# Squares that vanish on the high-spin state: the three half-filled orbitals of CaGe⁺ at 3.75 Å, taken as a quartet

CaGe⁺, with its nuclei 3.75 Å apart along z. We keep 3 electrons in 3 localized ROHF/def2-SVP orbitals of the quartet, and freeze the other 48. Half filled in the mean field: 1 = σ(Ca–Ge), 2 = px(Ge), 3 = py(Ge).

H = Σ h_pq E_pq + ½ Σ (pq|rs) (E_pq E_rs − δ_qr E_ps), where E_pq = a†_p↑ a_q↑ + a†_p↓ a_q↓. It is defined by these rounded integrals, in millihartree, with h_pq = h_qp and (pq|rs) = (qp|rs) = (rs|pq). Any others are zero.
h11 = −736, h22 = −849, h33 = −849
(11|11) = 226, (11|22) = 165, (11|33) = 165, (22|22) = 334, (22|33) = 297, (33|33) = 334
(12|12) = 5, (13|13) = 5, (23|23) = 19

Proved bounds are rounded outwards. Means, estimates and other approximate numbers below are rounded one at a time, so a list of them can miss its exact total in the last digit, and one that shows as zero may just be small.

The determinant |↑↑↑⟩, with every spin up, is the only one with its spin, so it is an exact eigenstate. Its energy is E₀ = −736 − 849 − 849 + 165 + 165 + 297 − 5 − 5 − 19 = −1836. Is it the lowest state of 3 electrons, and by how much? The aim is to decide that by writing H − E₀ as a sum of squares |A|² = A†A with nothing left over.

Diagonalizing in floating point finds no lower state, so try to prove that there is none.

## Which squares can appear

The squares must add up to zero in this state, so each A must annihilate it. Write E12 for E_pq with p = 1 and q = 2, n1 = E11 and T12 = E12 + E21. The state has no singlet pair to remove and no room to add one, so P_pp = a_p↓ a_p↑ and P_pq = a_q↓ a_p↑ + a_p↓ a_q↑ annihilate it, and so do their adjoints. No electron can move either, so E_pq − δ_pq annihilates it too. Operators that remove a triplet pair don't, so the repulsion of triplet pairs has to be disposed of in some other way. Between the pairs pq and rs it is (pr|qs) − (ps|qr), with the lower triangle
12: 160
13: 0, 160
23: 0, 0, 278

## Cancelling the triplet repulsion

Each electron has two partners, so for any symmetric matrix λ we may subtract λ(1) + λ(2) from the repulsion of every pair if we add 2 λ to h. With three orbitals, λ has just as many elements as the triplet matrix, and cancels it exactly. The diagonal needs λ_pp + λ_qq = (pp|qq) − (pq|pq), and the rest λ_pq = (pq|rr) − (pr|rq), where r is the third orbital:
λ11 = 21, λ22 = 139, λ33 = 139

What remains is H − E₀ = Σ M_xy P_x†P_y + f. Between the pairs pq and rs, M is half of (pr|qs) + (ps|qr) for the shifted repulsion:
P11: 184
P22: 5, 56
P33: 5, 19, 56
P12: 0, 0, 0, 5
P13: 0, 0, 0, 0, 5
P23: 0, 0, 0, 0, 0, 19
The one-electron part f vanishes in the high-spin state. With its highest level taken as zero, it is
f = 123 − 123 n1

## Paying for the one-electron part

Let N_s = Σ |P_pp|² + ½ Σ_{p<q} |P_pq|² count the singlet pairs. It equals (3.75 − S(S + 1))/2 for total spin S, and so does the same sum for the adjoints. Call the margin of a matrix the largest γ for which its quadratic form is still a sum of squares after subtracting γ N_s. It is the lowest eigenvalue between normalized pairs, which we round down and check exactly. M has the margin 10, but f favours pairing the electrons in its lowest eigenvectors, and has to be paid for first.

The squares of the adjoints supply one-electron terms. For different p, q and r,
P_pp P_pp† − P_pp† P_pp = 1 − n_p
P_pq P_pq† − P_pq† P_pq = 2 − n_p − n_q
P_pq P_pp† − P_pp† P_pq = −E_pq
P_rq P_rp† − P_rp† P_rq = −E_pq
So look for a symmetric Q with Σ Q_xy (P_y P_x† − P_x† P_y) = f, up to a multiple of the fixed number of electrons. Then what remains is Σ Q_xy P_y P_x† + Σ (M − Q)_xy P_x†P_y. The simplest solution pays for each level with its own P_pp, and for each hop with the P_pp of the lower of its two orbitals:
Q(P11, P11) = 123
Q has the margin 0 and M − Q has 10, so H − E₀ ≥ 10 N_s.

There are more unknowns than equations, so the other pairs can share the load. A numerical search for the largest total margin reaches about 10.0 (computed, not proved), and its rounded Q gains nothing over the simplest solution, so we keep the simplest one.

## Result

So it is proved that the multiplet with S = 3/2 is the only ground state of this Hamiltonian, as Hund's first rule would suggest, with the energy −1836 exactly, and that every other spin lies above it by at least the amount in the table. Only these orbitals take part, and they were optimized for one spin, so this doesn't settle the molecule's own spin.
The last column comes from diagonalizing in floating point, and isn't part of the proof.

| S | N_s | lower bound on its energy minus E₀ | computed |
| --- | --- | --- | --- |
| 1/2 | 1.5 | 15 | 15.0 |

# The same method for the three half-filled orbitals of CaGe⁺ at 4.50 Å, taken as a quartet

CaGe⁺, with its nuclei 4.50 Å apart along z. We keep 3 electrons in 3 localized ROHF/def2-SVP orbitals of the quartet, and freeze the other 48. Half filled in the mean field: 1 = s(Ca), 2 = px(Ge), 3 = py(Ge).

H = Σ h_pq E_pq + ½ Σ (pq|rs) (E_pq E_rs − δ_qr E_ps), where E_pq = a†_p↑ a_q↑ + a†_p↓ a_q↓. It is defined by these rounded integrals, in millihartree, with h_pq = h_qp and (pq|rs) = (qp|rs) = (rs|pq). Any others are zero.
h11 = −656, h22 = −804, h33 = −804
(11|11) = 233, (11|22) = 121, (11|33) = 121, (22|22) = 343, (22|33) = 304, (33|33) = 343
(12|12) = 1, (13|13) = 1, (23|23) = 20

The determinant |↑↑↑⟩, with every spin up, is the only one with its spin, so it is an exact eigenstate. Its energy is E₀ = −656 − 804 − 804 + 121 + 121 + 304 − 1 − 1 − 20 = −1740. Is it the lowest state of 3 electrons, and by how much? The aim is to decide that by writing H − E₀ as a sum of squares |A|² = A†A with nothing left over.

Diagonalizing in floating point finds no lower state, so try to prove that there is none.

## Which squares can appear

The state has no singlet pair to remove and no room to add one, so P_pp = a_p↓ a_p↑ and P_pq = a_q↓ a_p↑ + a_p↓ a_q↑ annihilate it, and so do their adjoints. Operators that remove a triplet pair don't, so the repulsion of triplet pairs has to be disposed of in some other way. Between the pairs pq and rs it is (pr|qs) − (ps|qr), with the lower triangle
12: 120
13: 0, 120
23: 0, 0, 284

## Cancelling the triplet repulsion

Each electron has two partners, so for any symmetric matrix λ we may subtract λ(1) + λ(2) from the repulsion of every pair if we add 2 λ to h. The diagonal needs λ_pp + λ_qq = (pp|qq) − (pq|pq), and the rest λ_pq = (pq|rr) − (pr|rq), where r is the third orbital:
λ11 = −22, λ22 = 142, λ33 = 142

What remains is H − E₀ = Σ M_xy P_x†P_y + f. Between the pairs pq and rs, M is half of (pr|qs) + (ps|qr) for the shifted repulsion:
P11: 277
P22: 1, 59
P33: 1, 20, 59
P12: 0, 0, 0, 1
P13: 0, 0, 0, 0, 1
P23: 0, 0, 0, 0, 0, 20
The one-electron part f vanishes in the high-spin state. With its highest level taken as zero, it is
f = 180 − 180 n1

## Paying for the one-electron part

Let N_s = Σ |P_pp|² + ½ Σ_{p<q} |P_pq|² count the singlet pairs. It equals (3.75 − S(S + 1))/2 for total spin S, and so does the same sum for the adjoints. M has the margin 2, but f favours pairing the electrons in its lowest eigenvectors, and has to be paid for first.

The simplest solution pays for each level with its own P_pp, and for each hop with the P_pp of the lower of its two orbitals:
Q(P11, P11) = 180
Q has the margin 0 and M − Q has 2, so H − E₀ ≥ 2 N_s.

A numerical search for the largest total margin reaches about 2.0 (computed, not proved), and its rounded Q gains nothing over the simplest solution, so we keep the simplest one.

## Result

So it is proved that the multiplet with S = 3/2 is the only ground state of this Hamiltonian, as Hund's first rule would suggest, with the energy −1740 exactly, and that every other spin lies above it by at least the amount in the table. Only these orbitals take part, and they were optimized for one spin, so this doesn't settle the molecule's own spin.
The last column comes from diagonalizing in floating point, and isn't part of the proof.

| S | N_s | lower bound on its energy minus E₀ | computed |
| --- | --- | --- | --- |
| 1/2 | 1.5 | 3 | 3.0 |

# The same method for the three half-filled orbitals of CrF at 2.45 Å, taken as a quartet

CrF, with its nuclei 2.45 Å apart along z. We keep 3 electrons in 3 localized ROHF/def2-TZVP orbitals of the quartet, and freeze the other 30. Half filled in the mean field: 1 = dyz(Cr), 2 = dxy(Cr), 3 = s(Cr).

H = Σ h_pq E_pq + ½ Σ (pq|rs) (E_pq E_rs − δ_qr E_ps), where E_pq = a†_p↑ a_q↑ + a†_p↓ a_q↓. It is defined by these rounded integrals, in millihartree, with h_pq = h_qp and (pq|rs) = (qp|rs) = (rs|pq). Any others are zero.
h11 = −1708, h22 = −1687, h33 = −1019
(11|11) = 812, (11|22) = 745, (11|33) = 363, (22|22) = 804, (22|33) = 361, (33|33) = 305
(12|12) = 31, (13|13) = 10, (23|23) = 8

The determinant |↑↑↑⟩, with every spin up, is the only one with its spin, so it is an exact eigenstate. Its energy is E₀ = −1708 − 1687 − 1019 + 745 + 363 + 361 − 31 − 10 − 8 = −2994. Is it the lowest state of 3 electrons, and by how much? The aim is to decide that by writing H − E₀ as a sum of squares |A|² = A†A with nothing left over.

Diagonalizing in floating point finds no lower state, so try to prove that there is none.

## Which squares can appear

The state has no singlet pair to remove and no room to add one, so P_pp = a_p↓ a_p↑ and P_pq = a_q↓ a_p↑ + a_p↓ a_q↑ annihilate it, and so do their adjoints. Operators that remove a triplet pair don't, so the repulsion of triplet pairs has to be disposed of in some other way. Between the pairs pq and rs it is (pr|qs) − (ps|qr), with the lower triangle
12: 714
13: 0, 353
23: 0, 0, 353

## Cancelling the triplet repulsion

Each electron has two partners, so for any symmetric matrix λ we may subtract λ(1) + λ(2) from the repulsion of every pair if we add 2 λ to h. The diagonal needs λ_pp + λ_qq = (pp|qq) − (pq|pq), and the rest λ_pq = (pq|rr) − (pr|rq), where r is the third orbital:
λ11 = 357, λ22 = 357, λ33 = −4

What remains is H − E₀ = Σ M_xy P_x†P_y + f. Between the pairs pq and rs, M is half of (pr|qs) + (ps|qr) for the shifted repulsion:
P11: 98
P22: 31, 90
P33: 10, 8, 313
P12: 0, 0, 0, 31
P13: 0, 0, 0, 0, 10
P23: 0, 0, 0, 0, 0, 8
The one-electron part f vanishes in the high-spin state. With its highest level taken as zero, it is
f = 75 − 21 n1 − 54 n3

## Paying for the one-electron part

Let N_s = Σ |P_pp|² + ½ Σ_{p<q} |P_pq|² count the singlet pairs. It equals (3.75 − S(S + 1))/2 for total spin S, and so does the same sum for the adjoints. M has the margin 16, but f favours pairing the electrons in its lowest eigenvectors, and has to be paid for first.

The simplest solution pays for each level with its own P_pp, and for each hop with the P_pp of the lower of its two orbitals:
Q(P11, P11) = 21, Q(P33, P33) = 54
Q has the margin 0 and M − Q has 16, so H − E₀ ≥ 16 N_s.

A numerical search for the largest total margin reaches about 16.0 (computed, not proved), and its rounded Q gains nothing over the simplest solution, so we keep the simplest one.

## Result

So it is proved that the multiplet with S = 3/2 is the only ground state of this Hamiltonian, as Hund's first rule would suggest, with the energy −2994 exactly, and that every other spin lies above it by at least the amount in the table. Only these orbitals take part, and they were optimized for one spin, so this doesn't settle the molecule's own spin.
The last column comes from diagonalizing in floating point, and isn't part of the proof.

| S | N_s | lower bound on its energy minus E₀ | computed |
| --- | --- | --- | --- |
| 1/2 | 1.5 | 24 | 26.9 |

# The same method for the two half-filled orbitals of the triplet [C]1OS1 with its C–O bond stretched to 1.60 Å

The triplet COS (SMILES [C]1OS1), with its C–O bond stretched from 1.45 to 1.60 Å. Bond lengths in Å: O–S 1.56; C–S 1.77. We keep 2 electrons in 2 localized ROHF/6-31G* orbitals of the triplet, and freeze the other 28. Half filled in the mean field: 1 = π*(O–S), 2 = p(C).

H = Σ h_pq E_pq + ½ Σ (pq|rs) (E_pq E_rs − δ_qr E_ps), where E_pq = a†_p↑ a_q↑ + a†_p↓ a_q↓. It is defined by these rounded integrals, in millihartree, with h_pq = h_qp and (pq|rs) = (qp|rs) = (rs|pq). Any others are zero.
h11 = −715, h22 = −645, h12 = 31
(11|11) = 439, (11|22) = 276, (22|22) = 553
(12|12) = 12
(11|12) = −3, (22|12) = −1

The determinant |↑↑⟩, with every spin up, is the only one with its spin, so it is an exact eigenstate. Its energy is E₀ = −715 − 645 + 276 − 12 = −1096. Is it the lowest state of 2 electrons, and by how much? The aim is to decide that by writing H − E₀ as a sum of squares |A|² = A†A with nothing left over.

Diagonalizing in floating point finds no lower state, so try to prove that there is none.

## Which squares can appear

The state has no singlet pair to remove and no room to add one, so P_pp = a_p↓ a_p↑ and P_pq = a_q↓ a_p↑ + a_p↓ a_q↑ annihilate it, and so do their adjoints. Operators that remove a triplet pair don't, so the repulsion of triplet pairs has to be disposed of in some other way. Between the pairs pq and rs it is (pr|qs) − (ps|qr), with the lower triangle
12: 264

## Cancelling the triplet repulsion

Each electron has one partner, so for any symmetric matrix λ we may subtract λ(1) + λ(2) from the repulsion of every pair if we add λ to h. With one triplet pair, half its repulsion on the diagonal of λ cancels it:
λ11 = 132, λ22 = 132

What remains is H − E₀ = Σ M_xy P_x†P_y + f. Between the pairs pq and rs, M is half of (pr|qs) + (ps|qr) for the shifted repulsion:
P11: 175
P22: 12, 289
P12: −3, −1, 12
The one-electron part f vanishes in the high-spin state. With its highest level taken as zero, it is
f = 70 − 70 n1 + 31 T12

## Paying for the one-electron part

Let N_s = Σ |P_pp|² + ½ Σ_{p<q} |P_pq|² count the singlet pairs. It equals (2 − S(S + 1))/2 for total spin S, and so does the same sum for the adjoints. M has the margin 23.8, but f favours pairing the electrons in its lowest eigenvectors, and has to be paid for first.

The simplest solution pays for each level with its own P_pp, and for each hop with the P_pp of the lower of its two orbitals:
Q(P11, P11) = 70, Q(P11, P12) = −31
Q has the margin −21.1 and M − Q has 7.7, so H − E₀ ≥ −13.4 N_s.

A numerical search for the largest total margin reaches about 4.4 (computed, not proved), and its rounded Q is
Q(P11, P11) = 95, Q(P22, P22) = 25, Q(P12, P12) = 4, Q(P11, P22) = 49, Q(P11, P12) = −20, Q(P22, P12) = −11
Q has the margin −1.3 and M − Q has 5.4, so H − E₀ ≥ 4.1 N_s.

## Result

So it is proved that the multiplet with S = 1 is the only ground state of this Hamiltonian, as Hund's first rule would suggest, with the energy −1096 exactly, and that every other spin lies above it by at least the amount in the table. Only these orbitals take part, and they were optimized for one spin, so this doesn't settle the molecule's own spin.
The last column comes from diagonalizing in floating point, and isn't part of the proof.

| S | N_s | lower bound on its energy minus E₀ | computed |
| --- | --- | --- | --- |
| 0 | 1 | 4.1 | 4.4 |

# The same method for the three half-filled orbitals of V(CO)Cl⁻ with its C–O bond stretched to 1.30 Å, taken as a quartet

V(CO)Cl⁻, bent to 120°, with its C–O bond stretched from 1.15 to 1.30 Å. It lies in the xy plane. Bond lengths in Å: V–C 1.92. We keep 3 electrons in 3 localized ROHF/def2-SVP orbitals of the quartet, and freeze the other 52. Half filled in the mean field: 1 = sd(V) + p(C) − p(O), 2 = d(V), 3 = d′(V).

H = Σ h_pq E_pq + ½ Σ (pq|rs) (E_pq E_rs − δ_qr E_ps), where E_pq = a†_p↑ a_q↑ + a†_p↓ a_q↓. It is defined by these rounded integrals, in millihartree, with h_pq = h_qp and (pq|rs) = (qp|rs) = (rs|pq). Any others are zero.
h11 = −683, h22 = −1219, h33 = −1189, h23 = −9
(11|11) = 376, (11|22) = 287, (11|33) = 286, (22|22) = 718, (22|33) = 658, (33|33) = 707
(12|12) = 3, (13|13) = 5, (23|23) = 28
(11|23) = −5, (22|23) = 14, (33|23) = 14

The determinant |↑↑↑⟩, with every spin up, is the only one with its spin, so it is an exact eigenstate. Its energy is E₀ = −683 − 1219 − 1189 + 287 + 286 + 658 − 3 − 5 − 28 = −1896. Is it the lowest state of 3 electrons, and by how much? The aim is to decide that by writing H − E₀ as a sum of squares |A|² = A†A with nothing left over.

Diagonalizing in floating point finds no lower state, so try to prove that there is none.

## Which squares can appear

The state has no singlet pair to remove and no room to add one, so P_pp = a_p↓ a_p↑ and P_pq = a_q↓ a_p↑ + a_p↓ a_q↑ annihilate it, and so do their adjoints. Operators that remove a triplet pair don't, so the repulsion of triplet pairs has to be disposed of in some other way. Between the pairs pq and rs it is (pr|qs) − (ps|qr), with the lower triangle
12: 284
13: −5, 281
23: 0, 0, 630

## Cancelling the triplet repulsion

Each electron has two partners, so for any symmetric matrix λ we may subtract λ(1) + λ(2) from the repulsion of every pair if we add 2 λ to h. The diagonal needs λ_pp + λ_qq = (pp|qq) − (pq|pq), and the rest λ_pq = (pq|rr) − (pr|rq), where r is the third orbital:
λ11 = −32.5, λ22 = 316.5, λ33 = 313.5, λ23 = −5

What remains is H − E₀ = Σ M_xy P_x†P_y + f. Between the pairs pq and rs, M is half of (pr|qs) + (ps|qr) for the shifted repulsion:
P11: 441
P22: 3, 85
P33: 5, 28, 80
P12: 0, 0, 0, 3
P13: 0, 0, 0, 0, 5
P23: 0, 19, 19, 0, 0, 28
The one-electron part f vanishes in the high-spin state. With its highest level taken as zero, it is
f = 210 − 186 n1 − 24 n2 − 19 T23

## Paying for the one-electron part

Let N_s = Σ |P_pp|² + ½ Σ_{p<q} |P_pq|² count the singlet pairs. It equals (3.75 − S(S + 1))/2 for total spin S, and so does the same sum for the adjoints. M has the margin 6, but f favours pairing the electrons in its lowest eigenvectors, and has to be paid for first.

The simplest solution pays for each level with its own P_pp, and for each hop with the P_pp of the lower of its two orbitals:
Q(P11, P11) = 186, Q(P22, P22) = 24, Q(P22, P23) = 19
Q has the margin −17.5 and M − Q has 6, so H − E₀ ≥ −11.5 N_s.

A numerical search for the largest total margin reaches about 6.0 (computed, not proved), and its rounded Q is
Q(P11, P11) = 198, Q(P22, P22) = 25, Q(P33, P33) = 1, Q(P23, P23) = 11, Q(P22, P33) = 3, Q(P22, P23) = 17, Q(P33, P23) = 2
Q has the margin −0.6 and M − Q has 6, so H − E₀ ≥ 5.4 N_s.

## Result

So it is proved that the multiplet with S = 3/2 is the only ground state of this Hamiltonian, as Hund's first rule would suggest, with the energy −1896 exactly, and that every other spin lies above it by at least the amount in the table. Only these orbitals take part, and they were optimized for one spin, so this doesn't settle the molecule's own spin.
The last column comes from diagonalizing in floating point, and isn't part of the proof.

| S | N_s | lower bound on its energy minus E₀ | computed |
| --- | --- | --- | --- |
| 1/2 | 1.5 | 8.1 | 11.9 |